Conserved strings in a cluster–Ising model on a bow tie

Each site has a spin ½ with Pauli matrices X, Y, Z, and a string is a product of these. Find the lowest eigenvalue E₀, and the next, of
  (a) H = −2X₁Z₂Z₃ − 3Z₁X₂Z₃ − 2Z₁Z₂X₃Z₄Z₅ − 3Z₃X₄Z₅ − 2Z₃Z₄X₅ − Y₁Y₂ − Y₁Y₃ − 2Y₂Y₃ − 2Y₃Y₄ − Y₃Y₅ − Y₄Y₅
  (b) H = −2X₁Z₂Z₃ − 2Z₁X₂Z₃ − Z₁Z₂X₃Z₄Z₅ − 2Z₃X₄Z₅ − 2Z₃Z₄X₅ − 2Y₁Y₂ − Y₁Y₃ − Y₂Y₃ − Y₃Y₄ − Y₃Y₅ − 2Y₄Y₅
  (c) H = −2X₁Z₂Z₃ − 4Z₁X₂Z₃ − 2Z₁Z₂X₃Z₄Z₅ − 2Z₃X₄Z₅ − 4Z₃Z₄X₅ + 3Y₁Y₂ + 3Y₁Y₃ + 4Y₂Y₃ + 3Y₃Y₄ + 4Y₃Y₅ + 3Y₄Y₅

Lower bounds are rounded down. Percentages come from the rounded numbers as printed.

(a) A sum Σ aP of mutually anticommuting strings squares to Σ a², so it is at least −√(Σ a²). Splitting the terms into such groups,
  −3Z₁X₂Z₃ − 2Y₃Y₄ ≥ −√(9 + 4) = −√13
  −2X₁Z₂Z₃ − Y₃Y₅ ≥ −√(4 + 1) = −√5
  −Y₁Y₃ − 2Z₃Z₄X₅ ≥ −√(1 + 4) = −√5
  −2Y₂Y₃ − 3Z₃X₄Z₅ ≥ −√(4 + 9) = −√13
  −Y₁Y₂ − 2Z₁Z₂X₃Z₄Z₅ − Y₄Y₅ ≥ −4 (term by term)
and E₀ ≥ −4 − 2√5 − 2√13 ≥ −15.6833.

The independent strings q₁ = Y₁Y₂, q₂ = Y₄Y₅ and q₃ = Z₁Z₂X₃Z₄Z₅ commute with each other and with every term, so each can be set to ±1. Since Z₁X₂Z₃ = q₁·X₁Z₂Z₃, Z₃Z₄X₅ = q₂·Z₃X₄Z₅, Y₂Y₃ = q₁·Y₁Y₃, Y₃Y₅ = q₂·Y₃Y₄, Z₁Z₂X₃Z₄Z₅ = q₃, Y₁Y₂ = q₁, Y₄Y₅ = q₂,
  H = −2q₃ − q₁ − q₂ + (−2 − 3q₁)X₁Z₂Z₃ + (−2 − q₂)Y₃Y₄ + (−3 − 2q₂)Z₃X₄Z₅ + (−1 − 2q₁)Y₁Y₃.
Here X₁Z₂Z₃ and Y₃Y₄ anticommute, and Z₃X₄Z₅ and Y₁Y₃ anticommute, while the two groups commute. In a sector both groups and their product are traceless, so each gives a square root with either sign.

Each row is a sector. Its lowest level is the constant, if any, minus the length of each vector of coefficients.
q₁ q₂ q₃ | constant | coefficients of X₁Z₂Z₃, Y₃Y₄ | coefficients of Z₃X₄Z₅, Y₁Y₃ | lowest level
+ + + | −4 | (−5, −3) | (−5, −3) | −4 − 2√34 ≈ −15.662
+ + − | 0 | (−5, −3) | (−5, −3) | −2√34 ≈ −11.662
+ − + | −2 | (−5, −1) | (−1, −3) | −2 − √10 − √26 ≈ −10.261
+ − − | 2 | (−5, −1) | (−1, −3) | 2 − √10 − √26 ≈ −6.261
− + + | −2 | (1, −3) | (−5, 1) | −2 − √10 − √26 ≈ −10.261
− + − | 2 | (1, −3) | (−5, 1) | 2 − √10 − √26 ≈ −6.261
− − + | 0 | (1, −1) | (−1, 1) | −2√2 ≈ −2.828
− − − | 4 | (1, −1) | (−1, 1) | 4 − 2√2 ≈ 1.172

Each choice of the q's and of the roots' signs holds one state. So E₀ = −4 − 2√34 ≈ −15.6619, with one state. The next level is −2√34, and the gap is 4. The first bound was 0.14% too low.

(b) Grouping the terms,
  −2Z₁X₂Z₃ − Y₃Y₄ ≥ −√(4 + 1) = −√5
  −2X₁Z₂Z₃ − Y₃Y₅ ≥ −√(4 + 1) = −√5
  −Y₁Y₃ − 2Z₃Z₄X₅ ≥ −√(1 + 4) = −√5
  −Y₂Y₃ − 2Z₃X₄Z₅ ≥ −√(1 + 4) = −√5
  −2Y₁Y₂ − Z₁Z₂X₃Z₄Z₅ − 2Y₄Y₅ ≥ −5 (term by term)
and E₀ ≥ −5 − 4√5 ≥ −13.9443.

As before,
  H = −q₃ − 2q₁ − 2q₂ + (−2 − 2q₁)X₁Z₂Z₃ + (−1 − q₂)Y₃Y₄ + (−2 − 2q₂)Z₃X₄Z₅ + (−1 − q₁)Y₁Y₃.

q₁ q₂ q₃ | constant | coefficients of X₁Z₂Z₃, Y₃Y₄ | coefficients of Z₃X₄Z₅, Y₁Y₃ | lowest level
+ + + | −5 | (−4, −2) | (−4, −2) | −5 − 4√5 ≈ −13.944
+ + − | −3 | (−4, −2) | (−4, −2) | −3 − 4√5 ≈ −11.944
+ − + | −1 | (−4, 0) | (0, −2) | −7
+ − − | 1 | (−4, 0) | (0, −2) | −5
− + + | −1 | (0, −2) | (−4, 0) | −7
− + − | 1 | (0, −2) | (−4, 0) | −5
− − + | 3 | (0, 0) | (0, 0) | 3
− − − | 5 | (0, 0) | (0, 0) | 5

Each choice of the q's and of the roots' signs holds one state. So E₀ = −5 − 4√5 ≈ −13.9443, with one state. The next level is −3 − 4√5, and the gap is 2. The first bound was already exact.

(c) Grouping the terms,
  −4Z₁X₂Z₃ + 4Y₃Y₅ ≥ −√(16 + 16) = −4√2
  −2X₁Z₂Z₃ + 3Y₃Y₄ ≥ −√(4 + 9) = −√13
  3Y₁Y₃ − 2Z₃X₄Z₅ ≥ −√(9 + 4) = −√13
  4Y₂Y₃ − 4Z₃Z₄X₅ ≥ −√(16 + 16) = −4√2
  3Y₁Y₂ − 2Z₁Z₂X₃Z₄Z₅ + 3Y₄Y₅ ≥ −8 (term by term)
and E₀ ≥ −8 − 8√2 − 2√13 ≥ −26.5249.

As before,
  H = −2q₃ + 3q₁ + 3q₂ + (−2 − 4q₁)X₁Z₂Z₃ + (3 + 4q₂)Y₃Y₄ + (−2 − 4q₂)Z₃X₄Z₅ + (3 + 4q₁)Y₁Y₃.

q₁ q₂ q₃ | constant | coefficients of X₁Z₂Z₃, Y₃Y₄ | coefficients of Z₃X₄Z₅, Y₁Y₃ | lowest level
+ + + | 4 | (−6, 7) | (−6, 7) | 4 − 2√85 ≈ −14.439
+ + − | 8 | (−6, 7) | (−6, 7) | 8 − 2√85 ≈ −10.439
+ − + | −2 | (−6, −1) | (2, 7) | −2 − √37 − √53 ≈ −15.363
+ − − | 2 | (−6, −1) | (2, 7) | 2 − √37 − √53 ≈ −11.363
− + + | −2 | (2, 7) | (−6, −1) | −2 − √37 − √53 ≈ −15.363
− + − | 2 | (2, 7) | (−6, −1) | 2 − √37 − √53 ≈ −11.363
− − + | −8 | (2, −1) | (2, −1) | −8 − 2√5 ≈ −12.472
− − − | −4 | (2, −1) | (2, −1) | −4 − 2√5 ≈ −8.472

Each choice of the q's and of the roots' signs holds one state. So E₀ = −2 − √37 − √53 ≈ −15.3629, with two states. The next level is 4 − 2√85, and the gap is 6 + √37 + √53 − 2√85 ≈ 0.9238. The first bound was 73% too low.